FH₄¹²⁺ as a regular pentagon: a two-sided bound from Temple's inequality, with the next level bounded by Sturmians

An electron moves around these fixed nuclei, with positions (x, y, z) in bohr:
  1: charge 9 at (0.002, 0, 0)
  2: charge 1 at (−0.233, 0.324, 0)
  3: charge 1 at (−0.613, 0.2, 0)
  4: charge 1 at (−0.613, −0.2, 0)
  5: charge 1 at (−0.233, −0.324, 0)
E is the ground-state energy. In atomic units, without the constant repulsion between the nuclei, H = −∇²/2 + V, where V is the sum over the nuclei of −(charge)/(distance from the nucleus). Write Δ for ∇².
A variational calculation with many Gaussians gives E ≈ −48.623 (computed). It guides the search, but the proof does not rely on it. The task is to bound E from both sides, without a basis set. Proved bounds are rounded outwards at each step, and the window comes from the printed bounds.

Let E₁ be the next level among states that are even in y and z, as the lowest one is. On these states (H − E)(H − E₁) ≥ 0, as no level lies between. For a trial state with mean ⟨H⟩ < E₁ and variance σ² = ⟨H²⟩ − ⟨H⟩², that gives
  ⟨H⟩ − σ²/(E₁ − ⟨H⟩) ≤ E ≤ ⟨H⟩ (Temple's inequality).
E₁ may be replaced by a proved lower bound that is still above ⟨H⟩, but not by a variational estimate, which is too high. So first bound E₁ from below.

Let T = (k² − ∇²)/2. By the Birman–Schwinger principle, H has as many levels below −k²/2 as −kT⁻¹V has eigenvalues above k. For one nucleus of charge Z, that operator's eigenvalues are Z/n, and its eigenfunctions are the Sturmians of shell n, which are hydrogen-like orbitals that all have the exponent k. Keep the shells n ≤ N on each nucleus, and raise its other eigenvalues to Z/(N + 1). In the inner product ⟨f|T|g⟩, that gives
  −kT⁻¹V ≤ C + F,
where the number C is the sum of Z/(N + 1) over the nuclei, and F is the sum of Z(1/n − 1/(N + 1)) times the projection on each shell that is kept. F has finite rank, so its eigenvalues are those of a small matrix of the Sturmians' overlaps. These are polynomials times exponentials, such as (1 + kR) exp(−kR) for two 1s Sturmians a distance R apart. If C plus F's second largest eigenvalue on these states is at most k, then E₁ ≥ −k²/2. Each step tries one more shell on each group of nuclei, up to N = 3, and keeps the best if it gains enough. Here are the smallest such k, rounded up, as shells are added, where N is listed for the groups of nuclei {1}, {2, 5} and {3, 4}:
  N | size of the matrix | C | k | F's two largest eigenvalues | −k²/2, rounded down
  1, 1, 1 | 3 | 6.500 | 7.18 | 4.558, 0.679 | −26
  2, 1, 1 | 5 | 5.000 | 6.8 | 6.072, 1.795 | −24 (kept)
  1, 2, 1 | 6 | 6.167 | 6.99 | 4.687, 0.816 | −25
  1, 1, 2 | 6 | 6.167 | 7.09 | 4.584, 0.915 | −26
One more step, not shown, raises the bound by less than 5% of its distance from the computed E, so it is not kept. At k = 6.8, the condition was verified in interval arithmetic, which proves E₁ ≥ −24.

Terms that are alike share a coefficient, and are written as sums:
  Σ is over all the nuclei
  Σ_A is over nucleus 1
  Σ_B is over nuclei 2 and 5
  Σ_K is over the pairs (1, 2) and (1, 5), 0.40 apart
  Σ_L is over the pairs (2, 3) and (5, 4), 0.40 apart
  Σ_M is over the pair (3, 4), 0.40 apart
Inside a sum, a is the electron's distance from the first nucleus and b from the second. So |∇a| = 1 and Δa = 2/a, and c = ∇a·∇b is the cosine of the angle between the directions to the two nuclei. Also r² = x² + y² + z².

Now take ψ = P, with P a combination of Slater-like functions, so that Hψ = VP − ΔP/2. The variance is the mean square of Hψ/ψ − ⟨H⟩, the deviation of the local energy. The tables of regions show where that is large, but do not steer the search. Each round scans a fixed list of functions, with exponents and constants sized from the variational calculation, skipping any that are nearly combinations of those in use. Of the candidates that do not raise ⟨H⟩ too far, it keeps the one that gives the least σ². The others shown are sampled afterwards, favouring a low σ² or ⟨H⟩ but leaving out near-ties with the one kept. These rounds are only computed, and the last state is then treated rigorously.

Using the computed E, draw an exponent at random near 0.9√(−2E), and round it. Start with equal orbitals on all the nuclei, P = Σ(exp(−8.6a)).
Then ⟨H⟩ ≈ −19.0 and σ² ≈ 2500. As ⟨H⟩ is above −24, this gives no lower bound yet.

Round 1. The variance comes from these regions:
  region | probability | share of σ² | mean deviation there
  within 0.1 of nucleus 1 | 4% | 4% | −47
  within 0.1 of nucleus 2 or 5 | 8% | 40% | 70
  within 0.1 of nucleus 3 or 4 | 8% | 43% | 80
  in between | 70% | 11% | −11
  over 0.3 from every nucleus | 10% | 2% | −21
Some of the candidates have these Laplacians:
  f = Σ_B(exp(−30a)), Δf = Σ_B((900 − 60/a) exp(−30a)).
  f = exp(−8.6√(0.05 + r²)), Δf = (73.96r²/(0.05 + r²) + 8.6r²/((0.05 + r²)√(0.05 + r²)) − 25.8/√(0.05 + r²)) exp(−8.6√(0.05 + r²)).
  f = Σ_L(ab exp(−4.3a − 4.3b)), Δf = Σ_L((2a/b + 2b/a − 8.6a(2 + c) − 8.6b(2 + c) + 2c + 36.98ab(1 + c)) exp(−4.3a − 4.3b)).
  f = Σ_A(exp(−8.6a)), Δf = Σ_A((73.96 − 17.2/a) exp(−8.6a)).
With the coefficients that minimize σ² for each of the 90 candidates, the results include:
  function | its coefficient | ⟨H⟩ | σ²
  Σ_B(exp(−30a)) | −0.36 | −20.18 | 1840
  exp(−8.6√(0.05 + r²)) | 34 | −41.77 | 889
  Σ_L(ab exp(−4.3a − 4.3b)) | 100 | −23.86 | 171
  Σ_A(exp(−8.6a)) | 460 | −48.49 | 14.2
Keep Σ_A(exp(−8.6a)). Rounded, P = Σ(exp(−8.6a)) + 500 Σ_A(exp(−8.6a)).
Then ⟨H⟩ ≈ −48.49 and σ² ≈ 14. Temple's correction is about 14/24 ≈ 0.58.

Round 2. The variance comes from these regions:
  region | probability | share of σ² | mean deviation there
  within 0.1 of nucleus 1 | 25% | 73% | −4
  within 0.1 of nucleus 2 or 5 | under 0.5% | 1% | −7
  over 0.3 from every nucleus | 8% | 10% | 4.0
  elsewhere | 67% | 16% | 0.9
Some of the candidates have these Laplacians:
  f = Σ_A(a² exp(−15a)), Δf = Σ_A((6 − 90a + 225a²) exp(−15a)).
  f = Σ_A(a exp(−30a)), Δf = Σ_A((2/a − 120 + 900a) exp(−30a)).
  f = Σ_K(b exp(−8.6a)), Δf = Σ_K((2/b − 17.2b/a + 73.96b − 17.2c) exp(−8.6a)).
  f = Σ_K((a² − b²) exp(−15a)), Δf = Σ_K((−90a + 30b²/a + 225a² − 225b² + 60bc) exp(−15a)).
With the coefficients that minimize σ² for each of the 89 candidates, the results include:
  function | its coefficient | ⟨H⟩ | σ²
  Σ_A(a² exp(−15a)) | −2600 | −48.548 | 6.59
  Σ_A(a exp(−30a)) | −180 | −48.477 | 11.9
  exp(−8.6√(0.05 + r²)) | −110 | −48.571 | 2.32
  Σ_K(b exp(−8.6a)) | −150 | −48.583 | 10.4
  Σ_K((a² − b²) exp(−15a)) | −92 | −48.524 | 5.00
Keep exp(−8.6√(0.05 + r²)). Rounded, P = Σ(exp(−8.6a)) + 400 Σ_A(exp(−8.6a)) − 110 exp(−8.6√(0.05 + r²)).
Then ⟨H⟩ ≈ −48.571 and σ² ≈ 2.3. Temple's correction is about 2.3/25 ≈ 0.092.

Round 3. The variance comes from these regions:
  region | probability | share of σ² | mean deviation there
  within 0.1 of nucleus 1 | 27% | 5% | 0.3
  within 0.1 of nucleus 2 or 5 | under 0.5% | 5% | −7
  within 0.1 of nucleus 3 or 4 | under 0.5% | 3% | 22
  in between | 66% | 62% | −0.3
  over 0.3 from every nucleus | 7% | 25% | 2.4
Some of the candidates have these Laplacians:
  f = x² exp(−15√(0.05 + r²)), Δf = (2 + 225r²x²/(0.05 + r²) + 15r²x²/((0.05 + r²)√(0.05 + r²)) − 105x²/√(0.05 + r²)) exp(−15√(0.05 + r²)).
  f = Σ_L((b² − a²) exp(−30b)), Δf = Σ_L((60a²/b − 180b − 900a² + 120ac + 900b²) exp(−30b)).
  f = Σ_K(exp(−4.3a − 4.3b)/(a + b)), Δf = Σ_K((−8.6/(a(a + b)) − 8.6/(b(a + b)) + 36.98(1 + c)/(a + b) − 2/(a(a + b)²) − 2/(b(a + b)²) + 17.2(1 + c)/(a + b)² + 4(1 + c)/(a + b)³) exp(−4.3a − 4.3b)).
  f = Σ_M(exp(−4.3a − 8.6b) + exp(−8.6a − 4.3b)), Δf = Σ_M((−8.6/a − 17.2/b + 18.49(5 + 4c)) exp(−4.3a − 8.6b) + (−17.2/a − 8.6/b + 18.49(5 + 4c)) exp(−8.6a − 4.3b)).
With the coefficients that minimize σ² for each of the 88 candidates, the results include:
  function | its coefficient | ⟨H⟩ | σ²
  x² exp(−15√(0.05 + r²)) | no gain (meaning under about 1%)
  Σ_K(b exp(−8.6a)) | −70 | −48.614 | 0.770
  Σ_L((b² − a²) exp(−30b)) | 2.1 | −48.572 | 2.27
  Σ_K(exp(−4.3a − 4.3b)/(a + b)) | −34 | −48.595 | 1.28
  Σ_A(a exp(−30a)) | −25 | −48.571 | 2.26
  Σ_M(exp(−4.3a − 8.6b) + exp(−8.6a − 4.3b)) | −3.3 | −48.572 | 2.22
Keep Σ_K(b exp(−8.6a)). Rounded, P = Σ(exp(−8.6a)) + 470 Σ_A(exp(−8.6a)) − 100 exp(−8.6√(0.05 + r²)) − 70 Σ_K(b exp(−8.6a)).
Then ⟨H⟩ ≈ −48.614 and σ² ≈ 0.79. Temple's correction is about 0.79/25 ≈ 0.032.
One more round finds a smaller σ², but it is below the search's preset floor on σ², so that state is not kept, and the search stops.

For the last state kept, integration with interval arithmetic on boxes, with separate bounds at the nuclei and far away, gives −48.6169 ≤ ⟨H⟩ ≤ −48.6117 and σ² ≤ 0.794. Temple's correction is at most 0.794/24.6 ≤ 0.0323, which proves −48.6492 ≤ E ≤ −48.6117, a window of 0.038.